Is there a gap in a chain of 3 species with biased exchange?

Each site of an infinite chain has the states |0⟩, |1⟩, |2⟩, and H = Σhᵢ, where hᵢ acts on 2 consecutive sites as 2P₁ + P₂ + 2P₃, with orthogonal projectors on
P₁: |01⟩ − 3|10⟩
P₂: 2|02⟩ − 3|20⟩
P₃: |12⟩ − 2|21⟩
Bound Δ, the infimum of the positive spectrum over all finite defects and domain walls between zero-energy states.

All bounds are rounded outwards (lower ones down, upper ones up). The percentage width comes from the printed bounds, as does the factor after “at least”, which is rounded down.

The moves conserve the counts N(1) and N(2). Up to period 3, the repeating patterns on which no term acts are 0, 1 and 2.

Upper bounds. H maps a finite defect in such patterns only to other shapes and positions of it, and any positive level among these is at least Δ (z is the Bloch phase per step, tried at ±1). A search of hundreds of defects for low levels gave these examples:
- …000 1 000… only hops, in steps of 1. On it 5H = 10 − 3z − 3z⁻¹. At z = 1 this is 4/5.
- …111 2 111… only hops, in steps of 1. On it 5H = 10 − 4z − 4z⁻¹. At z = 1 this is 2/5.
- …000 2 000… only hops, in steps of 1. On it 13H = 13 − 6z − 6z⁻¹. At z = 1 this is 1/13.

On 3 sites, h₁+h₂ splits the strings on which it acts into connected classes:
001 010 100 (and 1 more with this spectrum): [[1,−3,0], [−3,10,−3], [0,−3,9]]/5, eigenvalues 0, 7/5, 13/5
002 020 200 (and 1 more with this spectrum): [[4,−6,0], [−6,13,−6], [0,−6,9]]/13, eigenvalues 0, 7/13, 19/13
012 021 102 120 201 210: [[39,−52,−39,0,0,0], [−52,124,0,0,−30,0], [−39,0,137,−30,0,0], [0,0,−30,71,0,−52], [0,−30,0,0,58,−39], [0,0,0,−52,−39,221]]/65, eigenvalues 0, 0.627, 0.815, 2.19, 2.58, …
112 121 211 (and 1 more with this spectrum): [[2,−4,0], [−4,10,−4], [0,−4,8]]/5, eigenvalues 0, 6/5, 14/5

A short certificate, checked exactly, is M = 0.4{h₁,h₂} + 0.6{h₂,h₃} + {h₁,h₃} + ΣᵢΣ_P aᵢ(P) g(P) Pᵢ ≥ 0, where h = Σg(P) P:
projector | g | a₁, a₂, a₃ | g − Σa
P₁ | 2 | 0.6, 1, 0.33 | 0.07
P₂ | 1 | 0.2, 0.45, 0.28 | 0.07
P₃ | 2 | 0.35, 0.9, 0.68 | 0.07
The anticommutators have total weight 1 at each distance up to 2, as in H², and farther terms commute and have products ≥ 0. So the translates of M add up to at most H² − 0.07H, and Δ ≥ 0.07.

Lower bounds. Let εₘ be the least nonzero level of m consecutive terms with open ends. Terms more than 1 apart commute, so their products are ≥ 0, and ‖h‖ ≤ 2. Squaring the block and adding its translates, as Knabe did, then gives Δ ≥ (mεₘ − 2)/(m − 1), which no length below makes positive. More flexibly, a semidefinite program makes Σᵢⱼhᵢhⱼ/(m − |i − j|) − γΣhᵢ/m + Y⊗1 − 1⊗Y ≥ 0 on the block, where Y acts on the excited states of m − 1 terms, within each class of strings that they connect. Over all translates Y cancels and only distant products are missing, so H² ≥ γH and Δ ≥ γ.
m | largest matrix | εₘ ≥ | in the class of | unknowns in Y | γ | seconds
2 | 6 | 7/13 | 002 | 3 | 0.0145 | 0.02
3 | 12 | 0.3472 | 0002 | 33 | 0.0769230 | 0.04
4 | 30 | 0.2532 | 00002 | – | not run | 0.01
5 | 90 | 0.2005 | 000002 | – | not run | 0.04
6 | 210 | 0.1683 | 0000002 | – | not run | 0.1

What mattered at m = 3. Each version of that inequality is limited by a worst block state (uncertified), whose products at distance 0, 1, … add up to about the best γ, in units of its energy. With Y = 0 it has 18, 53, 29% of its energy on successive terms, whereas Y forces equal shares.
version | % of its energy in the leading parts of h | products by distance | γ
Y = 0 | P₂: 64, P₁: 29, P₃: 7 | 1.360, −1.395, 0.003 | none
no products beyond distance 1 | P₂: 100 | 1.0000, −0.9231 | 0.0769230
full | P₂: 100 | 1.0000, −0.9231, ≈0 | 0.0769230

So 0.0769230 ≤ Δ ≤ 1/13, a width of under 0.001% of the upper bound. The level ε₆ exceeds Δ by a factor of at least 2.1.